Ising model on the triangular bilayer, with J₁, J₁′, J₂, W₁, W₂ and h

The infinite triangular bilayer consists of the integer points (x, y, z) with z = 0 or 1, with metric R² = x² + xy + y² + z². Each site has a spin σ = ±1, and H = Σ J σᵢσⱼ + Σ W σᵢσⱼσₖ − Σ h σᵢ, counting each pair once, with couplings labelled by symmetry class. W₁ acts on every image of the equilateral triangle (0,0,0), (1,0,0), (0,1,0) (2 per site). W₂ acts on every image of the right triangle (0,0,0), (1,0,0), (0,0,1) (6 per site).

class | R² | example | pairs per site
1 | 1 | (0,0,0) to (1,0,0), Δz = 0 | 3
1′ | 1 | (0,0,0) to (0,0,1), Δz = ±1 | 1/2
2 | 2 | (0,0,0) to (1,0,1) | 3

Bound the ground-state energy per site, E₀, for (J₁, J₁′, J₂, W₁, W₂, h) = (5, 4, −1, 2, −2, 1), (12, −10, −2, −5, −2, 1) and (6, 4, 3, −3, 1, 31).

With spatial averages M = ⟨σ⟩, C = ⟨σᵢσⱼ⟩ and T = ⟨σᵢσⱼσₖ⟩, the energy per site is E = 3J₁C₁ + (1/2)J₁′C₁′ + 3J₂C₂ + 2W₁T₁ + 6W₂T₂ − hM. An inequality that holds in every state of a small cluster can be averaged over all the cluster's symmetry images. That makes it a linear constraint on these moments in any configuration, periodic or not. Below, a, b, c, … are the values on a cluster's sites, in order, and brackets give the classes of their pairs. Each step adds a constraint that the last optimum violates, and minimizes E again. The steps were picked from a wider search, with the final certificate known.

For (5, 4, −1, 2, −2, 1), E = −M + 15C₁ + 2C₁′ − 3C₂ + 4T₁ − 12T₂. Term by term, E ≥ −37 at the moments (M, C₁, C₁′, C₂, T₁, T₂) = (1, −1, −1, 1, −1, 1).
On the pair a (0,0,0), b (0,0,1) [in class 1′], L₁ = ⟨(1−a)(1−b)⟩ = 1 − 2M + C₁′ ≥ 0. It was −2 at the last optimum; now linear programming gives E ≥ −36 at (0, −1, −1, 1, −1, 1).
On the equilateral triangle a (0,0,0), b (1,0,0), c (0,1,0) [all pairs in class 1], ⟨(a+b+c)²⟩ = 3 + 6C₁ ≥ 1, as the sum is odd, so L₂ = 1 + 3C₁ ≥ 0. It was −2; now E ≥ −26 at (0, −1/3, −1, 1, −1, 1).
On (0,0,0), (0,1,0), (1,0,1) [ab in class 1; ac, bc in 2], (a+b−c)² ≥ 1 gives L₃ = 1 + C₁ − 2C₂ ≥ 0. It was −4/3; now E ≥ −24 at (0, −1/3, −1, 1/3, −1, 1).
On (0,0,0), (1,0,0), (0,1,0) [all pairs in class 1; abc in T₁], L₄ = ⟨(1+a)(1+b)(1+c)⟩ = 1 + 3M + 3C₁ + T₁ ≥ 0. It was −1; now E ≥ −23 at (1/3, −1/3, −1/3, 1/3, −1, 1).
On (0,0,0), (1,0,0), (0,0,1) [ab in 1; ac in 1′; bc in 2; abc in T₂], L₅ = ⟨(1−a)(1−b)(1−c)⟩ = 1 − 3M + C₁ + C₁′ + C₂ − T₂ ≥ 0. It was −4/3; now E ≥ −61/3 at (1/3, −1/3, 1, 1/3, −1, 1).
On the sites of L₅, L₆ = ⟨(1+a)(1+b)(1−c)⟩ = 1 + M + C₁ − C₁′ − C₂ − T₂ ≥ 0. It was −4/3; now E ≥ −37/2 at (0, 0, −1/2, 1/2, −1, 1).
On the sites of L₅, L₇ = ⟨(1+a)(1−b)(1+c)⟩ = 1 + M − C₁ + C₁′ − C₂ − T₂ ≥ 0. It was −1; now E ≥ −115/7 at (1/7, −1/7, −1/7, 3/7, −1, 5/7).
On the tetrahedron a (0,0,0), b (1,0,0), c (0,1,0), d (0,0,1) [bc in 1; bd, cd in 2; abc in T₁; abd, acd in T₂], ⟨(1+a)(1−b)(1−c)(1+d) + (1+a)(1+b)(1+c)(1−d)⟩ = 2 + 2M + 2C₁ − 4C₂ + 2T₁ − 4T₂, so L₈ = 1 + M + C₁ − 2C₂ + T₁ − 2T₂ ≥ 0. It was −16/7; now E ≥ −37/3 at (−1/3, −1/3, −1/3, −1/3, 1, 1).
On the sites of L₈, ⟨(1−a)(1−b)(1−c)(1−d) + (1−a)(1+b)(1+c)(1+d)⟩ = 2 − 2M + 2C₁ + 4C₂ − 2T₁ − 4T₂, so L₉ = 1 − M + C₁ + 2C₂ − T₁ − 2T₂ ≥ 0. It was −8/3; now E ≥ −31/3 at (1/3, −1/3, 1, −1/3, −1, 1/3).
The certificate is E + 31/3 = (11/6)L₂ + (5/6)L₄ + 2L₅ + (15/4)L₈ + (5/4)L₉ + (2/3)(1 + T₁), in which no term is negative. From above, a search of periodic cells suggests σ = −1 only where x − y ≡ 0 mod 3 (6-site cell). Per cell 12 of 18, 0 of 3 and 12 of 18 pairs are antiparallel, which matches the optimum, so E₀ = −31/3.
Relative to the ordering energy (a uniformly random configuration’s energy minus this one’s), 31/3, the gap went 258%, 248%, 152%, 132%, 123%, 97%, 79%, 59%, 19%, 0, and dropping one constraint reopens it to 6.5% (L₂), 19% (L₄), 26% (L₅), 59% (L₈) or 19% (L₉). For general couplings the multipliers are (6J₁ − 3J₁′ − 3J₂ + 6W₂ + 2h)/6 on L₂, (5J₁′ + 6J₂ − 4h)/12 on L₄, J₁′/2 on L₅, (−3J₂ − 6W₂)/4 on L₈, (3J₂ − J₁′ − 6W₂)/4 on L₉ and (3J₂ + 6W₁ + h − 2J₁′)/3 on (1 + T₁). Varying h alone, the proof holds for −1 ≤ h ≤ 7/2.

For (12, −10, −2, −5, −2, 1), E = −M + 36C₁ − 5C₁′ − 6C₂ − 10T₁ − 12T₂. With L₁ to L₉, E ≥ −254/9 at (5/9, −1/3, 1, 1/3, 1, −1/9).
On (0,0,0), (1,0,0) [in class 1], L₁₀ = ⟨(1−a)(1−b)⟩ = 1 − 2M + C₁ ≥ 0. It was −4/9; now E ≥ −83/3 at (1/3, −1/3, 2/3, 1/3, 1, 0).
On (0,0,0), (1,0,0), (0,0,1) [ab in 1; ac in 1′; bc in 2], (a+b−c)² ≥ 1 gives L₁₁ = 1 + C₁ − C₁′ − C₂ ≥ 0. It was −1/3; now E ≥ −244/9 at (1/9, −1/3, 1/3, 1/3, 1, 1/9).
On the sites of L₄, L₁₂ = ⟨(1−a)(1−b)(1−c)⟩ = 1 − 3M + 3C₁ − T₁ ≥ 0. It was −4/3; now E ≥ −26 at (−1/3, −1/3, −1/3, 1/3, 1, 1/3).
The certificate is E + 26 = 7L₂ + 7L₆ + 2L₇ + (3/2)L₉ + (17/6)L₁₂ + (17/3)(1 − T₁). Take σ = +1 only where x − y − z ≡ 0 mod 3 (6-site cell). Per cell 12 of 18, 2 of 3 and 6 of 18 pairs are antiparallel, which matches the optimum, so E₀ = −26.
Relative to the ordering energy, 26, the gap went 8.5%, 6.4%, 4.3%, 0, and dropping one constraint reopens it to 13% (L₆), 15% (L₉) or 4.3% (L₁₂). Dropping just L₂ or L₇ costs nothing. As C₂ = 1/3 + (1/6)L₂ − (1/4)L₆ − (1/4)L₇ + (1/4)L₉ − (1/4)L₁₂, any configuration within ε of E₀ has 1/3 − (1/8)ε ≤ C₂ ≤ 1/3 + (1/6)ε.

For (6, 4, 3, −3, 1, 31), E = −31M + 18C₁ + 2C₁′ + 9C₂ − 6T₁ + 6T₂. With L₁ to L₁₂, E ≥ −32 at (1, 1, 1, −1, 1, −1).
On (0,0,0), (1,0,1) [in class 2], L₁₃ = ⟨(1−a)(1−b)⟩ = 1 − 2M + C₂ ≥ 0. It was −2; now E ≥ −23 at (0, 0, −1, −1, 1, −1).
On the sites of L₃, (a+b+c)² ≥ 1 gives L₁₄ = 1 + C₁ + 2C₂ ≥ 0. It was −1; now E ≥ −106/5 at (1/5, 1/5, −3/5, −3/5, 1, −1).
On the sites of L₅, L₁₅ = ⟨(1+a)(1−b)(1−c)⟩ = 1 − M − C₁ − C₁′ + C₂ + T₂ ≥ 0. It was −2/5; now E ≥ −20 at (1/3, −1/3, −1/3, −1/3, −1, −1).
On the tetrahedron a (0,0,0), b (0,1,0), c (0,0,1), d (1,0,1), add these lines, whose means follow the arrows:
  −(b + d) → −2M
  ab + cd → 2C₁
  2bd + ad + bc → 4C₂
  abc + acd → 2T₂
Over 2⁴ states the least sum is −2, so L₁₆ = 1 − M + C₁ + 2C₂ + T₂ ≥ 0. It was −4/3; now E ≥ −65/4 at (1/4, 1/4, −1/2, 0, 1, −1).
On the sites of L₅, L₁₇ = ⟨(1−a)(1+b)(1−c)⟩ = 1 − M − C₁ + C₁′ − C₂ + T₂ ≥ 0. It was −1; now E ≥ −16 at (1/3, 1/3, −1/3, −1/3, 1, −1/3).
The certificate is E + 16 = 4L₁ + (17/3)L₁₂ + (9/4)L₁₅ + (7/2)L₁₆ + (1/4)L₁₇ + (1/3)(1 − T₁). Take σ = −1 only at (0,0,0), (0,1,0), with periods (1,1,0), (−1,2,0) (6-site cell). Per cell 6 of 18, 2 of 3 and 12 of 18 pairs are antiparallel, which matches the optimum, so E₀ = −16.
Relative to the ordering energy, 16, the gap went 100%, 44%, 33%, 25%, 1.6%, 0, and dropping one constraint reopens it to 58% (L₁₂), 3.1% (L₁₅), 25% (L₁₆) or 1.6% (L₁₇). Dropping just L₁ costs nothing. The simpler choice of σ = −1 only where y + z ≡ 0 mod 2 (4-site cell) has moments (0, −1/3, −1, 1/3, 0, 0), so the certificate's nonzero terms are L₁₅ = 8/3, L₁₆ = 4/3 and 1 − T₁ = 1, and it lies (9/4)·(8/3) + (7/2)·(4/3) + (1/3)·1 = 11 above the lower bound.

The searches whose results were kept took 1 s.